The spinless Salpeter equation for a particle of mass 1 in a Coulomb potential with a Gaussian well

In the continuum in three dimensions (ħ = c = 1), H = √(p² + 1) + V(r), with V = −0.45/r − 0.3e^(−0.05r²). Bound the lowest level E for ℓ = 0, 1 and 2. Gaps are relative to the binding energy below 1.

Bounds are rounded outwards (lower ones down, upper ones up). Gaps and other percentages come from the printed numbers.

Two local substitutes for the root give lower bounds. One is Herbst's inequality, which in the sector ℓ is |p| ≥ C/r with C = 2Γ(ℓ/2 + 1)²/Γ(ℓ/2 + ½)². It's applied after √(p² + 1) ≥ s|p| + √(1 − s²) for any s in [0, 1]. The other uses that the square root is operator monotone: for any φ(r), 1 + p² ≥ M = 1 + φ′ + (2ℓ + 2)φ/r − φ², so H ≥ V + √M if M ≥ 0. From above, the root lies below each tangent (1 + p² + μ²)/(2μ), which gives a Schrödinger operator, and Ritz's method can take it exactly in momentum space. All bounds are proved in interval arithmetic. Brackets show the gap to the best bound on the other side.

For ℓ = 0, where the binding energy is about 0.368 (uncertified):
- With C = 2/π and s = 0.72, V + 0.72C/r ≥ −0.2809, with its minimum at r ≈ 0.66, and the mass adds about 0.6940, so E ≥ 0.413 (60%).
- φ = 0.5/r gives M = 0.25/r² + 1 and E ≥ 0.136 (135%), tightest at r ≈ 0.24.
- φ = 0.305/r + 0.63r/(0.05 + r) gives M = 0.211975/r² + 1 + 1.5057/(0.05 + r) − 0.63r/(0.05 + r)² − 0.3969r²/(0.05 + r)² and E ≥ 0.571 (17%), tightest at r ≈ 1.3.
- φ = 0.32/r + 0.554r/(0.05 + r) + 1.7r/(25 + r²) gives M = 0.2176/r² + 1 + 1.30744/(0.05 + r) − 0.554r/(0.05 + r)² − 0.306916r²/(0.05 + r)² + 4.012/(25 + r²) − 1.8836r²/((0.05 + r)(25 + r²)) − 6.29r²/(25 + r²)² and E ≥ 0.586 (13%), tightest at r ≈ 0.13 and 1.8.
- The best φ solves a Klein–Gordon problem: a validated node count shows 1 + p² ≥ max(0.595 − V, 0)², so E ≥ 0.595 (11%).
- The nonrelativistic tangent μ = 1 adds 1 to the level of p²/2 + V, at most −0.3103, so E ≤ 0.690 (26%).
- The tangent μ = 1.23 adds about 1.0215 to the level of p²/2.46 + V, at most −0.3518, so E ≤ 0.670 (20%).
- The radial function e^(−0.86r) has ⟨V⟩ ≈ −0.6380 and ⟨p²⟩ = 0.7396, so Jensen's inequality would put its kinetic term below 1.3190. Its momentum density, ∝ p²/(p² + 0.7396)⁴, gives about 1.2793, so E ≤ 0.642 (13%).
- Polynomials of 4, 6 and 8 terms times e^(−2.5r) give E ≤ 0.6563, 0.6366 and 0.6338 (1.1 s).
So 0.595 ≤ E ≤ 0.6338, a gap of 11%. The last Ritz step gained 7.2% of that.

For ℓ = 1, where the binding energy is about 0.119 (uncertified):
- With C = π/2 and s = 0.52, V + 0.52C/r ≥ −0.0729, with its minimum at r ≈ 2.6, and the mass adds about 0.8542, so E ≥ 0.781 (84%).
- φ = 1.5/r gives M = 2.25/r² + 1 and E ≥ 0.766 (97%), tightest at r ≈ 2.5.
- φ = 0.2/r + 0.31r e^(−0.2r) gives M = 0.56/r² + 1 + 1.426e^(−0.2r) − 0.062r e^(−0.2r) − 0.0961r²e^(−0.4r) and E ≥ 0.8724 (7.5%), tightest at r ≈ 3.9.
- φ = 0.27/r + 0.206r e^(−0.2r) + 5.28r/(100 + r²) gives M = 0.7371/r² + 1 + 0.91876e^(−0.2r) − 0.0412r e^(−0.2r) − 0.042436r²e^(−0.4r) + 23.5488/(100 + r²) − 2.17536r²e^(−0.2r)/(100 + r²) − 38.4384r²/(100 + r²)² and E ≥ 0.8797 (1.4%), tightest at r ≈ 3.8 and 6.9.
- The best φ gives E ≥ 0.88062 (0.58%).
- The nonrelativistic tangent μ = 1 adds 1 to the level of p²/2 + V, at most −0.100378, so E ≤ 0.89963 (16%).
- The tangent μ = 1.16 adds about 1.011034 to the level of p²/2.32 + V, at most −0.122518, so E ≤ 0.88852 (6.6%).
- The radial function r e^(−0.63r) has ⟨V⟩ ≈ −0.289540 and ⟨p²⟩ = 0.3969, so Jensen's inequality would put its kinetic term below 1.181906. Its momentum density, ∝ p⁴/(p² + 0.3969)⁶, gives about 1.171466, so E ≤ 0.88193 (1.1%).
- Polynomials of 4, 6 and 8 terms times r e^(−r) give E ≤ 0.8815412, 0.8813192 and 0.8813151 (1.0 s).
So 0.88062 ≤ E ≤ 0.8813151, a gap of 0.58%. The last Ritz step gained 0.59% of that.

For ℓ = 2, where the binding energy is about 0.0173 (uncertified):
- With C = 8/π and s = 0.41, V + 0.41C/r ≥ 0, with its minimum at r → ∞, and the mass adds about 0.91209, so E ≥ 0.9120 (409%).
- φ = 0.2/r + 4.46r/(25 + r²) gives M = 0.96/r² + 1 + 29.436/(25 + r²) − 28.8116r²/(25 + r²)² and E ≥ 0.9789 (22%), tightest at r ≈ 3.9 and 14.
- φ = 1/r + 8.7r/(25 + r²) − 0.736e^(−0.05r) gives M = 4/r² + 1 − 2.944e^(−0.05r)/r + 0.0368e^(−0.05r) − 0.541696e^(−0.1r) + 43.5/(25 + r²) + 12.8064r e^(−0.05r)/(25 + r²) − 93.09r²/(25 + r²)² and E ≥ 0.9807 (12%), tightest at r ≈ 5.1 and 12.
- φ = 1.7/r + 11r/(25 + r²) − 1.272e^(−0.05r) + 0.0134r e^(−0.05r) gives M = 5.61/r² + 1 − 3.3072e^(−0.05r)/r + 0.11184e^(−0.05r) − 0.00067r e^(−0.05r) − 1.617984e^(−0.1r) + 0.0340896r e^(−0.1r) − 0.00017956r²e^(−0.1r) + 39.6/(25 + r²) + 27.984r e^(−0.05r)/(25 + r²) − 0.2948r²e^(−0.05r)/(25 + r²) − 143r²/(25 + r²)² and E ≥ 0.9813 (8.2%), tightest at r ≈ 5.3, 12 and 42.
- The best φ gives E ≥ 0.982612 (0.58%).
- The nonrelativistic tangent μ = 1 adds 1 to the level of p²/2 + V, at most −0.0139548, so E ≤ 0.986046 (20%).
- The tangent μ = 1.051 adds about 1.0012374 to the level of p²/2.102 + V, at most −0.0160882, so E ≤ 0.985150 (15%).
- The radial function r² e^(−0.44r) has ⟨V⟩ ≈ −0.1046222 and ⟨p²⟩ = 0.1936, so Jensen's inequality would put its kinetic term below 1.0925201. Its momentum density, ∝ p⁶/(p² + 0.1936)⁸, gives about 1.0901378, so E ≤ 0.985516 (17%).
- Polynomials of 4, 6 and 8 terms times r² e^(−0.4r) give E ≤ 0.982830, 0.982732 and 0.982712 (1.2 s).
So 0.982612 ≤ E ≤ 0.982712, a gap of 0.58%. The last Ritz step gained 20% of that.

The step from ℓ = 0 to ℓ = 1 is therefore between 0.246 and 0.287.